Classical Heisenberg spins on the hcp lattice, with J₁, J₁′ and J₄

The infinite hcp lattice consists of the integer points (x, y, z) with x − y ≡ 0 mod 3 for even z and x − y ≡ 1 mod 3 for odd z, with metric R² = x² + xy + y² + 2z². Each site has a classical unit vector S in three dimensions, and H = Σ J Sᵢ·Sⱼ, counting each pair once, with couplings labelled by symmetry class.

class | R² | example | pairs per site
1 | 3 | (0,0,0) to (1,1,0), Δz = 0 | 3
1′ | 3 | (0,0,0) to (1,0,1), Δz = ±1 | 3
4 | 9 | (0,0,0) to (2,1,1), Δz = ±1 | 6

Bound the ground-state energy per site, E₀, for (J₁, J₁′, J₄) = (8, 5, −7), (−5, 2, −1), (−10, −8, 7) and (4, 3, 2).

Decimal bounds are rounded outwards (lower ones down, upper ones up). The field that saturates the spins is rounded up, and gaps come from the printed bounds.

The Luttinger–Tisza method relaxes |S| = 1 on every site to ⟨|S|²⟩ = 1 on average. The energy is then a quadratic form in Fourier modes, so E₀ ≥ min λ(k), where λ is the lowest eigenvalue of Λ = ½ Σ J e^(ik·r), summed over the separations r from one sublattice to another. Here k·r = ux + vy + wz, and the sublattices are those of (0,0,0) and (1,0,1). The nonzero upper entries are
Λ₁₁ = Λ₂₂ = J₁(cos(2u−v) + cos(u+v) + cos(u−2v))
Λ₁₂ = (1/2)J₁′(e^(i(u+w)) + e^(i(u−w)) + e^(i(−v+w)) + e^(i(−v−w)) + e^(i(−u+v+w)) + e^(i(−u+v−w))) + (1/2)J₄(e^(i(3u−v+w)) + e^(i(3u−v−w)) + e^(i(2u+v+w)) + e^(i(2u+v−w)) + e^(i(u−3v+w)) + e^(i(u−3v−w)) + e^(i(−u−2v+w)) + e^(i(−u−2v−w)) + e^(i(−2u+3v+w)) + e^(i(−2u+3v−w)) + e^(i(−3u+2v+w)) + e^(i(−3u+2v−w)))

Symmetric points of the zone, with some exact eigenvalues, are:
k₁ = (0°, 0°, 0°): 3J₁ − 3J₁′ − 6J₄, 3J₁ + 3J₁′ + 6J₄
k₂ = (0°, 0°, 90°): 3J₁ (×2)
k₃ = (120°, 0°, 0°): −3J₁/2 (×2)
k₄ = (60°, −60°, 0°): −J₁ − J₁′ − 2J₄, J₁′ + 2J₄ − J₁
k₅ = (120°, 0°, 90°): −3J₁/2 (×2)
k₆ = (120°, 60°, 90°): −J₁ (×2)

For (8, 5, −7), in terms of each class's mean C = ⟨Sᵢ·Sⱼ⟩, the energy per site is E = 24C₁ + 15C₁′ − 42C₄ ≥ −81. A squared sum of the spins a, b, c, … of a cluster is never negative, and averaging it over the cluster's symmetry images constrains these means. Brackets give the classes of its pairs. Elaborate squares can do better than simple ones, but are listed only where they match the best bound from λ.
On the triangle a (0,0,0), b (−1,2,0), c (2,1,1) [ab in class 1; ac, bc in 4], L₁ = ⟨|a + b − c|²⟩ = 3 + 2C₁ − 4C₄ ≥ 0.
On the regular tetrahedron a (2,−1,0), b (0,0,0), c (1,1,0), d (1,0,1) [ab, ac, bc in 1; ad, bd, cd in 1′], ⟨|a + b + c + d|²⟩ = 4 + 6C₁ + 6C₁′, so L₂ = 2 + 3C₁ + 3C₁′ ≥ 0.
On the tetrahedron a (0,0,0), b (1,1,0), c (−1,2,0), d (0,−1,1) [ab, ac, bc in 1; ad in 1′; bd, cd in 4], L₃ = ⟨|a − b − c + 2d|²⟩ = 7 − 2C₁ + 4C₁′ − 8C₄ ≥ 0. So E + 79/2 = (81/10)L₁ + (17/5)L₂ + (6/5)L₃ ≥ 0.
In floating point, λ = −3, 24, −12, −17, −12, −8 at the symmetric points. The least found is −30.9663, at k = (43.9°, −43.9°, 0°). A grid of N steps along each reciprocal period misses at most B(2π/N)²/8, where B sums bounds on Λ's second derivatives in those phases. With B = 2203/12, the grids N = 8, 64, 8192 (refined only where needed, in interval arithmetic) have the least λ = −30.8504, −30.9339, −30.9663, and so prove E₀ ≥ −45.1, −31.16, −30.9664, in 1 s.
Coplanar spins at azimuth k·r + φ on the site at r (one φ for each sublattice), with k = (43.9°, −43.9°, 0°), φ = (0°, −141.2°), all at polar angle 90° (as whenever none is given), have C = (−0.110154, −0.303396, 0.565991) and E ≤ −30.9662. So −30.9664 ≤ E₀ ≤ −30.9662. Relative to the size of the upper bound, the gaps were 162% (bonds), 28% (squares) and 0.00065% (Luttinger–Tisza, all from the grid and rounding). The lower bound used only ⟨|S|²⟩ = 1, so it holds for every mode. The uniform mode has eigenvalue −3, so at magnetization M, E ≥ −30.9664 + 27.9664M², and a field h ≥ 55.94, which adds −hM, saturates the spins.

For (−5, 2, −1), E = −15C₁ + 6C₁′ − 6C₄ ≥ −27.
On the rhombus a (0,0,0), b (1,1,0), c (0,−1,1), d (1,0,1) [ab, cd in 1; ac, ad, bd in 1′; bc in 4], ⟨|b + d − a − c|²⟩ = 4 − 4C₁ + 2C₁′ − 2C₄, so L₄ = 2 − 2C₁ + C₁′ − C₄ ≥ 0. So E + 15 = 6L₄ + 3(1 − C₁) ≥ 0.
Here λ = −15, −15, 15/2, 5, 15/2, 5 at the symmetric points. The least found is −15, at k₁ and k₂.
Collinear spins with k = (0°, 0°, 0°), φ = (0°, 0°) have C = (1, 1, 1) and E = −15. So E₀ = −15. The gaps were 80% (bonds) and 0 (squares).

For (−10, −8, 7), E = −30C₁ − 24C₁′ + 42C₄ ≥ −96.
On the sites of L₄, ⟨|a − b − c + d|²⟩ = 4 − 4C₁ − 2C₁′ + 2C₄, so L₅ = 2 − 2C₁ − C₁′ + C₄ ≥ 0.
On the sites of L₃, ⟨|b + c + d − a|²⟩ = 4 − 2C₁ − 2C₁′ + 4C₄, so L₆ = 2 − C₁ − C₁′ + 2C₄ ≥ 0. So E + 48 = 6L₅ + 18L₆ ≥ 0.
Here λ = −48, −30, 15, 4, 15, 10 at the symmetric points. The least found is −48, at k₁.
Collinear spins with k = (0°, 0°, 0°), φ = (0°, 180°) have C = (1, −1, −1) and E = −48. So E₀ = −48. The gaps were 100% (bonds) and 0 (squares).

For (4, 3, 2), E = 12C₁ + 9C₁′ + 12C₄ ≥ −33.
On the sites of L₃, L₇ = ⟨|a + b + c + 2d|²⟩ = 7 + 6C₁ + 4C₁′ + 8C₄ ≥ 0.
On the sites of L₃, ⟨|a + b + c + d|²⟩ = 4 + 6C₁ + 2C₁′ + 4C₄, so L₈ = 2 + 3C₁ + C₁′ + 2C₄ ≥ 0.
On the sites of L₄, ⟨|a + b + c + d|²⟩ = 4 + 4C₁ + 6C₁′ + 2C₄, so L₉ = 2 + 2C₁ + 3C₁′ + C₄ ≥ 0. So E + 121/10 = (11/10)L₇ + L₈ + (6/5)L₉ ≥ 0.
Here λ = −9, 12, −6, −11, −6, −4 at the symmetric points. The least found is −11, at k₄. With B = 751/12, the grids N = 8, 64, 8192 each have the least λ = −11, and so prove E₀ ≥ −15.9, −11.076, −11.0001, in 0.4 s.
Collinear spins with k = (−60°, 60°, 0°), φ = (0°, −120°) have C = (−1/3, −1/3, −1/3) and E = −11. So −11.0001 ≤ E₀ ≤ −11. The gaps were 200% (bonds), 10% (squares) and 0.00091% (Luttinger–Tisza, all from the grid and rounding).